Local-energy lower bounds in the triplet M = 0⁻ sector of charges −1, −1, +3/2 with masses 1, 1, 3 in a plane

Particles 1, 2 and 3 have charges −1, −1, +3/2 and masses 1, 1, 3, and move in a continuous plane, with 1/r potentials. The first two are identical, with spin ½. With ħ = 1,
H = p₁²/2 + p₂²/2 + p₃²/6 − 1.5/r₁ − 1.5/r₂ + 1/r₁₂,
where r₁ and r₂ are measured from particle 3 and p₃ = −p₁ − p₂.
The triplet M = 0⁻ sector has angular momentum 0, odd parity under reflection and antisymmetry in the positions of 1 and 2. It has no s orbitals, so its continuum starts at E∞ = −0.375, the 2p energy of the pair (1, 3), whose reduced mass is 0.75. Bound the bottom E₁ of its spectrum from below without knowing any higher level, with gaps relative to the binding energy B = E∞ − E₁.

Bounds and the final range are rounded outwards (lower ends down, upper ends up). Gaps come from the printed numbers.

Barta's inequality. Every function of the sector is A times a function of r₁, r₂, r₁₂, with A = x₁y₂ − y₁x₂. Take φ = N exp(−S) with N = A, which needn't be normalizable. Writing ψ = φf gives ⟨H⟩ = ∫ |φ|² Σᵢ|∇ᵢf|²/(2mᵢ) + ⟨Hφ/φ⟩, so E₁ is at least the infimum of the local energy Hφ/φ = V + Σᵢ(ΔᵢS − |∇ᵢS|² + 2∇ᵢS·∇ᵢN/N)/(2mᵢ), as the kinetic energy annihilates N. The poles of the potential V cancel if S's slope in each distance is exactly that pair's reduced mass times its attraction, divided by ½ (in a plane) plus the order of N's zero where that pair meets, here 0.75 × 1.5/1.5 and −0.5 × 1/1.5. That gives S₀ = 0.75r₁ + 0.75r₂ − (1/3)r₁₂ and, with θᵢ the angle at particle i,
Hφ/φ = −31/36 + 0.25 cos θ₁ + 0.25 cos θ₂ − 0.1875 cos θ₃.
This is least on a straight line, since a stationary triangle would need all three cosines' coefficients to share a strict sign. With particle 1, 2 or 3 in the middle it is −151/144, −151/144 or −25/144, so E₁ ≥ −151/144. Dropping the repulsion and p₃² gives −1, which is better. From above, 154 Hylleraas terms give E₁ ≤ −0.474775, which sets the scale B ≈ 0.09978.

Cubic corrections. Take S = S₀ + P/(ℓ² + r₁² + r₂²) with ℓ = 4, where the cubic P leaves those slopes unchanged wherever two particles meet. Hφ/φ is concave in P, so the best P solves a convex problem. Its terms were dropped one at a time, always the one least missed on a sample of triangles. The table admits them in the reverse order, and gives the best bound so far:
term added | E₁ ≥ | gap/B
r₁₂² | −151/144 | 5.8
(r₁ + r₂)(r₁r₂ − r₁₂²) | −0.861 | 3.9
(r₁³ + r₂³) | −0.713 | 2.4
r₁₂³ | −0.712 | 2.4
[r₁r₂(r₁ + r₂ − r₁₂) + r₁₂(r₁² + r₂²)/2] | −0.623 | 1.5
(r₁² + r₂²) | −0.594 | 1.2
With all the terms, ℓ = 0.8 gives −0.655, ℓ = 2 gives −0.622 and ℓ = 10 gives −0.645.

Certificates. Clearing denominators turns Hφ/φ − E into a polynomial of degree 11, and its Bernstein coefficients are checked to be nonnegative on boxes of size and shape that cover all triangles, however large. With P's coefficients rounded, which can cost a little,
P = 1.1r₁₂² − 0.16(r₁ + r₂)(r₁r₂ − r₁₂²) proves E₁ ≥ −0.863;
P = 0.97r₁₂² − 0.22(r₁³ + r₂³) − 0.079(r₁ + r₂)(r₁r₂ − r₁₂²) proves E₁ ≥ −0.715;
P = 0.95(r₁² + r₂²) + 0.65r₁₂² − 0.45(r₁³ + r₂³) − 0.17r₁₂³ − 0.29(r₁ + r₂)(r₁r₂ − r₁₂²) + 0.32[r₁r₂(r₁ + r₂ − r₁₂) + r₁₂(r₁² + r₂²)/2] proves E₁ ≥ −0.598. On a few triangles, the local energy of S₀ compares as follows with that for the last P, whose three parts use the unrounded slopes:
r₁, r₂, r₁₂ | Hφ/φ for S₀ | S's three slopes | V | terms linear in S | quadratic term | Hφ/φ
1, 2, 3 | −0.17 | 0.819, 0.756, −0.110 | −1.92 | 2.26 | −0.46 | −0.12
1, 5, 4 | −1.05 | 0.769, 0.376, −0.0114 | −1.55 | 1.65 | −0.59 | −0.49
1, 5, 6 | −0.17 | 0.816, 0.422, −0.0267 | −1.6333 | 1.7645 | −0.4152 | −0.2840
2, 3, 4 | −0.42 | 0.733, 0.599, −0.0299 | −1.00 | 0.98 | −0.53 | −0.55
2, 10, 10 | −0.61 | 0.801, 0.252, 0.0153 | −0.80 | 0.84 | −0.48 | −0.44
3, 4, 5 | −0.51 | 0.646, 0.497, 0.0133 | −0.68 | 0.56 | −0.45 | −0.57

What holds the cubic bound down at ℓ = 4. The dual optimum (uncertified) is a distribution over the triangles where Hφ/φ is least, here with r₁ ≤ r₂. Each row merges nearby triangles and shows the heaviest:
weight | r₁, r₂, r₁₂
61% | 3.15, 3.15, 5.14
14% | infinitely large, as 1.00 : 1.00 : ≈ 0 (flat)
11% | 1.59, 1.59, ≈ 0 (flat)
9% | ≈ 0, 3.09, 3.09 (flat)
5% | infinitely large, as ≈ 0 : 1.00 : 1.00 (flat)
< 1% | all others

Higher degrees. Take S = S₀ + P/(ℓ² + r₁² + r₂²)ⁿ, with P of degree 2n + 1 and ℓ from a coarse scan:
n | coefficients | ℓ | E₁ ≥ | gap/B | seconds
1 | 6 | 4 | −0.594 | 1.2 | 0.3
2 | 23 | 4 | −0.4933 | 0.19 | 1
3 | 55 | 4 | −0.47786 | 0.031 | 7
4 | 106 | 4 | −0.475309 | 0.0054 | 30
So −0.475309 ≤ E₁ ≤ −0.474775. The binding energy lies between 0.099775 and 0.100309.